Ising model on the breathing pyrochlore lattice: how to share the energy among clusters

The infinite breathing pyrochlore lattice has sites (0,0,0), (2,2,0), (2,0,2), (0,2,2), repeated with periods (5,5,0), (5,0,5) and (0,5,5), with metric R² = x² + y² + z². Each site has a spin σ = ±1, and H = Σ J σᵢσⱼ, counting each pair once, with couplings labelled by symmetry class.

class | R² | example | pairs per site
1 | 8 | (0,0,0) to (2,2,0) | 3/2
2 | 18 | (−3,−3,0) to (0,0,0) | 3/2
3 | 38 | (0,0,0) to (5,−3,2) | 6

Bound the ground-state energy per site, E₀, for (J₁, J₂, J₃) = (−2, 1, 1), (3, 1, 3) and (5, −2, −1).

With spatial averages C = ⟨σᵢσⱼ⟩, the energy per site is E = (3/2)J₁C₁ + (3/2)J₂C₂ + 6J₃C₃. If a cluster's energy ε averages to E over its symmetry images, then E₀ ≥ min ε. Equal shares divide each coefficient by the number of such terms in the cluster. Optimized shares, from a linear program, move weight between terms that are congruent under the lattice's symmetries. Consistent marginals also allow differences of congruent products that are not in H, which average to zero too. Every bound is checked exactly on all states. The clusters need not be nested, and a site's letter also stands for its value.

sites | cluster | terms in C₁, C₂, C₃ | states up to symmetry
6 | a (0,−3,−3), b (−3,0,−3), c (−3,−3,0), d (2,2,0), e (2,0,2), f (0,2,2) | 3, 3, 6 | 20
7 | a (0,−3,−3), b (−3,0,−3), c (−3,−3,0), d (0,0,0), e (2,2,0), f (2,0,2), g (0,2,2) | 6, 6, 6 | 40
8 | a (−5,−5,0), b (−3,−3,0), c (0,0,0), d (2,2,0), e (−3,−5,2), f (−5,−3,2), g (2,0,2), k (0,2,2) | 12, 1, 4 | 88
12 | a (2,−3,−5), b (5,0,−5), c (2,−5,−3), d (0,−3,−3), e (7,0,−3), f (5,2,−3), g (5,−5,0), k (7,−3,0), l (0,0,0), m (2,2,0), o (5,−3,2), p (2,0,2) | 12, 6, 24 | 218

The 7-site cluster can be checked by hand. The table below lists its states up to symmetry and a flip of all spins, with their sums of the terms in C₁, C₂, C₃, and their energies.
For (−2, 1, 1), equal shares for (C₁, C₂, C₃) are (−1/2, 1/4, 1), which gives ε₁ ≥ −9. Adding −(7/12)(ad + bd + cd) + (7/12)(ab + ac + bc), which averages to 0, gives ε₁′ ≥ −11/2.
For (3, 1, 3), equal shares are (3/4, 1/4, 3), which gives ε₂ ≥ −33/2. Adding (23/20)(ef + eg + fg) − (23/20)(de + df + dg) − (13/20)(ad + bd + cd) + (13/20)(ab + ac + bc), which averages to 0, gives ε₂′ ≥ −48/5.
For (5, −2, −1), equal shares are (5/4, −1/2, −1), which gives ε₃ ≥ −6. Adding −(1/28)(ef + eg + fg) + (1/28)(de + df + dg) − (3/14)(ad + bd + cd) + (3/14)(ab + ac + bc), which averages to 0, gives ε₃′ ≥ −69/14.

abcdefg | sums of its terms | 4ε₁ | 6ε₁′ | 4ε₂ | 5ε₂′ | 4ε₃ | 14ε₃′
+++++++ | 6, 6, 6 | 18 | 27 | 96 | 120 | −6 | −21
++++++− | 0, 6, 2 | 14 | 21 | 30 | 26 | −20 | −69
+++++−− | −2, 6, −2 | 2 | 3 | −24 | −30 | −14 | −49
++++−−− | 0, 6, −6 | −18 | −27 | −66 | −48 | 12 | 39
+++−+++ | 0, 0, 6 | 24 | 57 | 72 | 144 | −24 | −69
+++−++− | −2, 0, 2 | 12 | 39 | 18 | 42 | −18 | −45
+++−+−− | 0, 0, −2 | −8 | 9 | −24 | −22 | 8 | 47
+++−−−− | 6, 0, −6 | −36 | −33 | −54 | −48 | 54 | 207
++−++++ | 6, 0, 2 | −4 | −13 | 42 | 46 | 22 | 71
++−+++− | 0, 0, 2 | 8 | 5 | 24 | 12 | −8 | −33
++−++−− | −2, 0, 2 | 12 | 11 | 18 | 16 | −18 | −69
++−+−++ | 0, 0, −2 | −8 | −19 | −24 | −48 | 8 | 23
++−+−+− | −2, 0, −2 | −4 | −13 | −30 | −44 | −2 | −13
++−+−−− | 0, 0, −2 | −8 | −19 | −24 | −2 | 8 | 19
++−−+++ | 0, −2, 2 | 6 | 9 | 22 | 62 | −4 | −17
++−−++− | −2, −2, 2 | 10 | 15 | 16 | 20 | −14 | −49
++−−+−− | 0, −2, 2 | 6 | 9 | 22 | 16 | −4 | −13
++−−−++ | −2, −2, −2 | −6 | −9 | −32 | −40 | 2 | 7
++−−−+− | 0, −2, −2 | −10 | −15 | −26 | −44 | 12 | 43
++−−−−− | 6, −2, −2 | −22 | −33 | −8 | −10 | 42 | 147

For (−2, 1, 1), take σ = −1 only where y ≡ 0 mod 2 (8-site cell). Its moments (C₁, C₂, C₃) are (1, −1/3, −1/3), so E₀ ≤ −11/2. The table gives a lowest state of each cluster under equal shares, and its lower bounds. Gaps, in brackets, are relative to the ordering energy (a uniformly random configuration’s energy minus this one’s), 11/2. Consistent marginals gain nothing over optimized shares on these clusters. An entry “same” repeats the bound to its left.

sites | lowest state | equal | optimized
6 | +++−−− | −15/2 (36%) | same
7 | +++−−−− | −9 (64%) | −11/2
8 | ++−−++−− | −21/2 (91%) | same
12 | ++++++−−−−−− | −11/2 | same

So E₀ = −11/2. On 7 sites equal shares pick +++−−−−, which, averaged over the cluster's symmetries, gives ⟨ab⟩ = 1 but ⟨ad⟩ = −1, although these are congruent.

For (3, 1, 3), take σ = −1 only where z ≡ 2 mod 5 (4-site cell). Its moments are (−1/3, −1/3, −1/3), so E₀ ≤ −8. Gaps, in brackets, are relative to the ordering energy, 8. Consistent marginals gain nothing over optimized shares on these clusters.

sites | lowest state | equal | optimized
6 | +++−−− | −12 (50%) | same
7 | ++++−−− | −33/2 (106%) | −48/5 (20%)
8 | +−+−−−++ | −39/2 (144%) | −15 (88%)
12 | ++−−−−++++−− | −8 | same

So E₀ = −8. On 7 sites equal shares pick ++++−−−, which gives ⟨de⟩ = −1 but ⟨ef⟩ = 1.

For (5, −2, −1), take σ = −1 only at (−3,0,−3), (5,2,−3), (−3,−3,0), (0,0,0), (−8,2,0), (5,5,0), (5,−3,2), (−8,0,2), (0,2,2), (−3,5,2), (5,0,5), (−3,2,5), with periods (10,5,−5), (10,−5,5), (5,10,5) (24-site cell). Its moments are (−1/3, 1/3, 1/9), so E₀ ≤ −25/6. Gaps, in brackets, are relative to the ordering energy, 25/6. Consistent marginals gain nothing over optimized shares on these clusters.

sites | lowest state | equal | optimized
6 | +++++− | −15/2 (80%) | same
7 | +++−+++ | −6 (44%) | −69/14 (18%)
8 | +−−+−−−− | −9 (116%) | −11/2 (32%)
12 | +++−+−+++−−− | −9/2 (8.0%) | same

So −9/2 ≤ E₀ ≤ −25/6.

The linear programs for the two largest clusters took 0.07 s on 8 sites and 0.08 s on 12 sites.